A particle in a polyiamond of 45 triangles

·· ·· ▲A ▼B ▲C ▼D ▲E ·· ·· ·· ··
▼F ▲G ▼H ▲I ▼J ▲K ▼L ▲M ▼N ▲O ▼P
▲Q ▼R ▲S ▼T ▲U ▼V ▲W ▼X ▲Y ▼Z ▲a
▼b ▲c ▼d ▲e ▼f ▲g ▼h ▲i ▼j ▲k ··
▲l ▼m ▲n ▼o ▲p ▼q ▲r ▼s ·· ·· ··

These equilateral triangles of side 1 are joined along their common edges. Bound the lowest eigenvalue λ₁ of the continuum −∇² with hard walls. How fast do the bounds converge?

Bounds are rounded outwards (lower ones down, upper ones up), and the tabulated levels μ are rounded down. Gaps and errors come from the printed numbers.

The area is 45√3/4, so Faber–Krahn gives λ₁ ≥ 0.9324. Along the three lattice directions, chord lengths ℓ are at most (6, 5, 5) in I, J, K, T, U and V; (5, 5, 5) in f; (6, 5, 4) in H, L, S and W. Each chord costs at least π²/ℓ², |∇ψ|² is 2/3 of the three squared derivatives' sum, and no triangle, listed or not, has a smaller Σ1/ℓ² than the first, so λ₁ ≥ (2π²/3)(1/36 + 1/25 + 1/25) ≥ 0.7091.

Crouzeix–Raviart functions are linear on each triangle and match only at edge midpoints. Their lowest level μ obeys μu = 16u − 4s, where s sums u over the other edges of an edge's two triangles. By Collatz–Wielandt, the largest s/u for any positive u on the 57 inner edges bounds μ from below:

edge | u | s | s/u ≤
AB | 15 | 31 + 25 = 56 | 3.734
AH | 31 | 15 + 41 + 60 = 116 | 3.742
BC | 25 | 15 + 26 + 53 = 94 | 3.760
CD | 26 | 25 + 53 + 17 = 95 | 3.654
CJ | 53 | 25 + 26 + 72 + 75 = 198 | 3.736
DE | 17 | 26 + 37 = 63 | 3.706
EL | 37 | 17 + 68 + 54 = 139 | 3.757
FG | 22 | 41 + 41 = 82 | 3.728
GH | 41 | 31 + 22 + 41 + 60 = 154 | 3.757
GR | 41 | 22 + 41 + 31 + 59 = 153 | 3.732
HI | 60 | 31 + 41 + 72 + 82 = 226 | 3.767
IJ | 72 | 53 + 60 + 82 + 75 = 270 | 3.750
IT | 82 | 60 + 72 + 81 + 95 = 308 | 3.757
JK | 75 | 53 + 72 + 68 + 89 = 282 | 3.760
KL | 68 | 37 + 75 + 89 + 54 = 255 | 3.750
KV | 89 | 75 + 68 + 99 + 93 = 335 | 3.765
LM | 54 | 37 + 68 + 36 + 61 = 202 | 3.741
MN | 36 | 54 + 61 + 19 = 134 | 3.723
MX | 61 | 54 + 36 + 79 + 59 = 228 | 3.738
NO | 19 | 36 + 12 + 23 = 71 | 3.737
OP | 12 | 19 + 23 = 42 | 3.500
OZ | 23 | 19 + 12 + 38 + 17 = 86 | 3.740
QR | 31 | 41 + 16 + 59 = 116 | 3.742
Qb | 16 | 31 + 26 = 57 | 3.563
RS | 59 | 41 + 31 + 81 + 69 = 222 | 3.763
ST | 81 | 82 + 59 + 69 + 95 = 305 | 3.766
Sd | 69 | 59 + 81 + 51 + 68 = 259 | 3.754
TU | 95 | 82 + 81 + 99 + 95 = 357 | 3.758
UV | 99 | 89 + 95 + 95 + 93 = 372 | 3.758
Uf | 95 | 95 + 99 + 80 + 83 = 357 | 3.758
VW | 93 | 89 + 99 + 79 + 83 = 350 | 3.764
WX | 79 | 61 + 93 + 83 + 59 = 296 | 3.747
Wh | 83 | 93 + 79 + 77 + 63 = 312 | 3.760
XY | 59 | 61 + 79 + 38 + 44 = 222 | 3.763
YZ | 38 | 23 + 59 + 44 + 17 = 143 | 3.764
Yj | 44 | 59 + 38 + 44 + 24 = 165 | 3.750
Za | 17 | 23 + 38 = 61 | 3.589
bc | 26 | 16 + 51 + 29 = 96 | 3.693
cd | 51 | 69 + 26 + 29 + 68 = 192 | 3.765
cm | 29 | 26 + 51 + 13 + 19 = 109 | 3.759
de | 68 | 69 + 51 + 80 + 55 = 255 | 3.750
ef | 80 | 95 + 68 + 55 + 83 = 301 | 3.763
eo | 55 | 68 + 80 + 28 + 31 = 207 | 3.764
fg | 83 | 95 + 80 + 77 + 59 = 311 | 3.747
gh | 77 | 83 + 83 + 59 + 63 = 288 | 3.741
gq | 59 | 83 + 77 + 32 + 29 = 221 | 3.746
hi | 63 | 83 + 77 + 44 + 33 = 237 | 3.762
ij | 44 | 44 + 63 + 33 + 24 = 164 | 3.728
is | 33 | 63 + 44 + 17 = 124 | 3.758
jk | 24 | 44 + 44 = 88 | 3.667
lm | 13 | 29 + 19 = 48 | 3.693
mn | 19 | 29 + 13 + 28 = 70 | 3.685
no | 28 | 55 + 19 + 31 = 105 | 3.750
op | 31 | 55 + 28 + 32 = 115 | 3.710
pq | 32 | 59 + 31 + 29 = 119 | 3.719
qr | 29 | 59 + 32 + 17 = 108 | 3.725
rs | 17 | 33 + 29 = 62 | 3.648

So μ ≥ 16 − 4×113/30 = 14/15, from HI. Liu's bound 1/λ₁ ≤ 1/μ + (0.1893h)² allows for what such functions miss on triangles of side h. With h = 1 it gives λ₁ ≥ 0.9031. From above, take a continuous piecewise linear ψ with these values on the lattice with h = 1/2, where dots lie on the wall:

             ·   ·   ·   ·   ·
           ·   3   5   5   4   ·
 ·   ·   ·   5   9  10   9   6   ·   ·   ·   ·   ·
   ·   2   7  11  14  14  12   8   5   3   1   ·
     ·   7  12  16  17  17  14  10   6   3   ·
   ·   5  11  16  18  19  17  14   9   4   1   ·
 ·   3   8  13  17  19  18  15  11   6   ·   ·   ·
   ·   5   9  13  16  16  14  11   6   2   ·
     ·   5   8  11  12  11   9   5   ·   ·   ·
   ·   2   4   5   6   6   5   4   ·
 ·   ·   ·   ·   ·   ·   ·   ·   ·

With Σψ² = 7726 and Σψψ′ = 21607 over neighbouring pairs, λ₁ ≤ 32(23178 − 21607)/(23178 + 21607) ≤ 1.123. On finer meshes, the same two methods give:

h | edges | μ | lower | upper | gap/upper | time
1/2 | 249 | 1.04352 | 1.03385 | 1.11114 | 7.0% | 20 ms
1/4 | 1038 | 1.0615077 | 1.05899 | 1.08409 | 2.3% | 20 ms
1/8 | 4236 | 1.0677935 | 1.067155 | 1.075577 | 0.78% | 80 ms
1/16 | 17112 | 1.0700245 | 1.069864 | 1.072793 | 0.27% | 1.7 s (also bounding λ₂ to λ₅)

Given λ₂ ≥ 2.46 from the last mesh, Lehmann–Goerisch with 3325 quartic functions narrows this to 1.0713119 ≤ λ₁ ≤ 1.0713213.

Against λ₁ ≈ 1.071317, halving h divides the lower bound's error by 3.04, 2.96 and 2.86 in turn, and the upper bound's by 3.12, 3.00 and 2.89. The widest corner is 300°, where ψ grows as r^(3/5), so the factor should tend to 2^(6/5) = 2.30 rather than 4.